Ground state of a quantum graph with two independent loops and four Dirichlet ends

The wires are AC, AK, BD, BE, CF, FG, FI, GH, GJ, IJ, IL, CO, HO, KO of length 1; AB, HK, JO of length 3. On each, the Hamiltonian is −d²/dx². At an end marked O, ψ = 0. At the vertices A to L, ψ is continuous and its outgoing slopes add up to zero. Bound the lowest level λ₁.

Bounds are rounded outwards (lower ones down, upper ones up), and the tabulated energies are rounded up. Gaps come from the printed bounds.

The total length is 23, and cutting AB, BD, BE or IL would isolate a part from O, so rearrangement onto an interval with one free end gives λ₁ ≥ π²/2116 ≥ 0.00466.

The torsion function w solves −w″ = 1. Its vertex values, named after the vertices, obey Σ(own − neighbour's)/ℓ = Σℓ/2, summed over a vertex's wires, of lengths ℓ:

14A − 2B − 6C − 6K = 15
−2A + 14B − 6D − 6E = 15
−2A + 6C − 2F = 3
−2B + 2D = 1
−2B + 2E = 1
−2C + 6F − 2G − 2I = 3
−2F + 6G − 2H − 2J = 3
−6G + 14H − 2K = 15
−2F + 6I − 2J − 2L = 3
−6G − 6I + 14J = 15
−6A − 2H + 14K = 15
−2I + 2L = 1

So (A, B, C, D, E, F, G, H, I, J, K, L) = (1865, 4049, 1304, 4153, 4153, 1735, 1633, 1091, 1956, 1761, 1178, 2060)/208.

wire | ℓ | w, with x from the first end | maximum | ∫w | ∫w²
AB | 3 | 1865/208 + 5x − x²/2 | 19.47 at B | 44.899 | 699.87
AC | 1 | 1865/208 − 457x/208 − x²/2 | 8.966 at A | 7.701 | 59.91
AK | 1 | 1865/208 − 583x/208 − x²/2 | 8.966 at A | 7.398 | 55.64
BD | 1 | 4049/208 + x − x²/2 | 19.966 at D | 19.800 | 392.05
BE | 1 | 4049/208 + x − x²/2 | 19.966 at E | 19.800 | 392.05
CF | 1 | 163/26 + 535x/208 − x²/2 | 8.341 at F | 7.389 | 54.95
FG | 1 | 1735/208 + x/104 − x²/2 | 8.341 at x = 1/104 | 319/39 | 66.93
FI | 1 | 1735/208 + 25x/16 − x²/2 | 9.404 at I | 8.956 | 80.30
GH | 1 | 1633/208 − 219x/104 − x²/2 | 7.851 at G | 6.631 | 44.54
GJ | 1 | 1633/208 + 29x/26 − x²/2 | 8.466 at J | 8.242 | 67.96
HK | 3 | 1091/208 + 341x/208 − x²/2 | 6.589 at x = 341/208 | 18.613 | 115.86
IJ | 1 | 489/52 − 7x/16 − x²/2 | 9.404 at I | 9.018 | 81.41
IL | 1 | 489/52 + x − x²/2 | 9.904 at L | 9.737 | 94.83
CO | 1 | 163/26 − 75x/13 − x²/2 | 163/26 at C | 3.218 | 13.63
HO | 1 | 1091/208 − 987x/208 − x²/2 | 5.245 at H | 2.706 | 9.62
JO | 3 | 1761/208 − 275x/208 − x²/2 | 8.466 at J | 14.950 | 92.75
KO | 1 | 589/104 − 537x/104 − x²/2 | 5.663 at K | 2.915 | 11.17

For a positive function, the least value of −w″/w is a lower bound (Barta), so λ₁ ≥ 1/max w ≥ 0.05008. As a trial state, w gives λ₁ ≤ ∫w/∫w² ≈ 200.15/2333.5, at most 0.08578.

Grounding one more vertex (ψ = 0 there) gives a lowest level of at most λ₂. The new torsion function peaks at 11 for A, 8.765 for B, 15.84 for C, 8.974 for D, 8.974 for E, 17.43 for F, 18.15 for G, 18.75 for H, 18.27 for I, 18.47 for J, 16.29 for K and 607/32 for L. With B grounded it has A = 50883/11350, C = 24521/5675, D = 1/2, E = 1/2, F = 39609/5675, G = 77779/11350, H = 25698/5675, I = 46904/5675, J = 42849/5675, K = 4131/1135, L = 99483/11350 and peaks at L, so Barta gives λ₂ ≥ 0.114.

With more digits, the energy of w is 200.1522/2333.496 ≈ 0.0857735, and its variance is 23/2333.496 − 0.0857735² ≈ 0.0024994. Temple's bound is 0.0857735 − 0.0024994/(0.114 − 0.0857735), which leaves nothing. Each further step solves −v″ = w and replaces w by v. The table gives its energy and variance, and Temple's bound both with λ₂ ≥ 0.114 and with λ₂ ≥ 0.169, which an exact count of levels proves.

step | upper | variance | lower, with 0.114 | with 0.169 | smaller gap/upper | time so far
1 | 0.08578 | 0.0024994 | no bound | 0.05574 | 35% | <1 ms
2 | 0.07319 | 0.000276 | 0.06642 | 0.07030 | 3.9% | 3 ms
3 | 0.07091 | 4.77×10⁻⁵ | 0.06980 | 0.07042 | 0.69% | 6 ms
4 | 0.070512 | 8.23×10⁻⁶ | 0.070322 | 0.070428 | 0.12% | 9 ms

With the bound on λ₂ at 2.40 times the last energy, this converges slowly. On a wire of length ℓ, a solution of energy k² is fixed by its end values, which allows an exact count. The number of levels below k² is Σ⌊kℓ/π⌋ plus the number of negative Gaussian pivots of the vertex matrix with diagonal Σ cot kℓ and off-diagonals −1/sin kℓ.

Here every kℓ is below π, so only the pivots count.

k | pivots, A to L | count
0.2653 | 8.34, 8.11, 9.25, 1.88, 0.141, 9.04, 9.43, 6.80, 9.09, 4.11, 1.06, 0.031 | 0
0.2654 | 8.34, 8.10, 9.24, 1.88, 0.140, 9.03, 9.43, 6.79, 9.09, 4.11, 1.04, −0.0056 | 1

The count alone gives 0.070384 ≤ λ₁ ≤ 0.070438. The iteration's best lower bound is sharper, so in all 0.070428 ≤ λ₁ ≤ 0.070438.